Three polarized electrons on a sphere around a monopole

Three polarized electrons move on a continuous sphere of radius R = 2 bohr, pierced evenly by ten flux quanta (all Landau levels, no Zeeman term). In units of R and ħ²/mR², and with kinetic momenta π, H = Σ½πᵢ² + ΣV over three pairs, with V = 2/r along the chord r. E is the lowest level with L = 2.

Bounds are rounded outwards (lower ones down, upper ones up). Gaps come from the printed numbers.

Shells l = 5, 6, 7, 8, … have energies 2.5, 8.5, 15.5, 23.5, … This symmetry first occurs in the configuration (5)³, and has 1, 2, 3, 3, 5, 2, 3, … multiplets at kinetic energies 7.5, 13.5, 19.5, 20.5, 26.5, 28.5, 32.5, … So r ≤ 2 gives E ≥ 7.5 + 3 × 1 = 10.5.

In Legendre polynomials 1/r = ΣPₖ and r = 4/3 − (4/5)P₁ − (4/21)P₂ − (4/45)P₃ − (4/77)P₄ − … By exchange symmetry and angular momentum J, that state and the first of some other symmetries have these numbers of pairs.
pair | J | ⟨1/r⟩ = ⟨P₀⟩ + ⟨P₁⟩ + … | ⟨r⟩ | L = 2 | L = 3 | L = 0 | L = 5
(5)², antisymmetric | 1 | 1 − 29/36 + 27/52 − 24/91 + 4/39 + … = 1265/2394 | 2750/1449 | 0 | 0 | 0 | 26/55
(5)², antisymmetric | 3 | 1 − 2/3 + 44/169 − 129/8281 − 23/507 + … ≈ 0.55334 | 1.8201 | 40/33 | 4/11 | 0 | 672/715
(5)², antisymmetric | 5 | 1 − 5/12 − 55/676 + 180/1183 − 20/507 + … ≈ 0.60877 | 1.6710 | 28/39 | 25/13 | 3 | 15/26
(5)², antisymmetric | 7 | 1 − 1/18 − 99/338 + 24/1183 + 32/507 + … ≈ 0.72946 | 1.4286 | 153/143 | 102/143 | 0 | 2/143
(5)², antisymmetric | 9 | 1 + 5/12 − 45/676 − 180/1183 − 12/169 + … ≈ 1.1080 | 1.0305 | 0 | 0 | 0 | 285/286
For L = 2, first order is 7.5 + 2 × (0.6707 + 0.4371 + 0.7805), so E ≤ 11.277. Bazley's V ≥ Π(ΠV⁻¹Π)⁻¹Π, with Π projecting on this configuration, puts 1/⟨r⟩ for ⟨1/r⟩, giving 7.5 + 2 × (0.6660 + 0.4297 + 0.7489) ≈ 11.189. The untouched levels start at 13.5, so E ≥ 11.189.

Projecting V + c on all products under a kinetic cut leaves the others above cut − 3c. For example 1/(V + 14) ≈ 0.0632 − 0.00622P₁ − 0.00501P₂ − 0.00417P₃ − … Against Rayleigh–Ritz there, relative to the Coulomb shift 3.77:
cut | multiplets | c | lower | upper | gap | time
20.5 | 6 | 3 | 11.2659 | 11.2690 | 0.082% | 70 ms
28.5 | 14 | 5.7 | 11.26747 | 11.26809 | 0.016% | 0.15 s
39.5 | 29 | 9.4 | 11.26779 | 11.26799 | 0.0053% | 0.51 s
53.5 | 61 | 14 | 11.267900 | 11.267944 | 0.0012% | 1.6 s
At the last cut c = 0 would give 11.267703. Altogether 11.267900 ≤ E ≤ 11.267944. In the trial state's main configurations, the projected (and trial) state has weight 0.999 (0.999) in (5)³, and its pairs average P₁ ≈ −0.393 (−0.393), P₂ ≈ −0.025 (−0.025) and P₃ ≈ 0.048 (0.048).

The same method encloses those other symmetries' lowest levels.
symmetry | first in | first order | lowest level | against E
L = 3 | (5)³ | 7.5 + 2 × (0.2012 + 1.1707 + 0.5203) ≈ 11.284 | [11.27587, 11.27595] | 0.007926 to 0.008050 above
L = 0 | (5)³ | 7.5 + 2 × (1.8263) ≈ 11.153 | [11.15055, 11.15060] | 0.117300 to 0.117394 below
L = 5 | (5)³ | 7.5 + 2 × (0.2498 + 0.5201 + 0.3512 + 0.0102 + 1.1041) ≈ 11.971 | [11.8773, 11.8815] | 0.609356 to 0.613600 above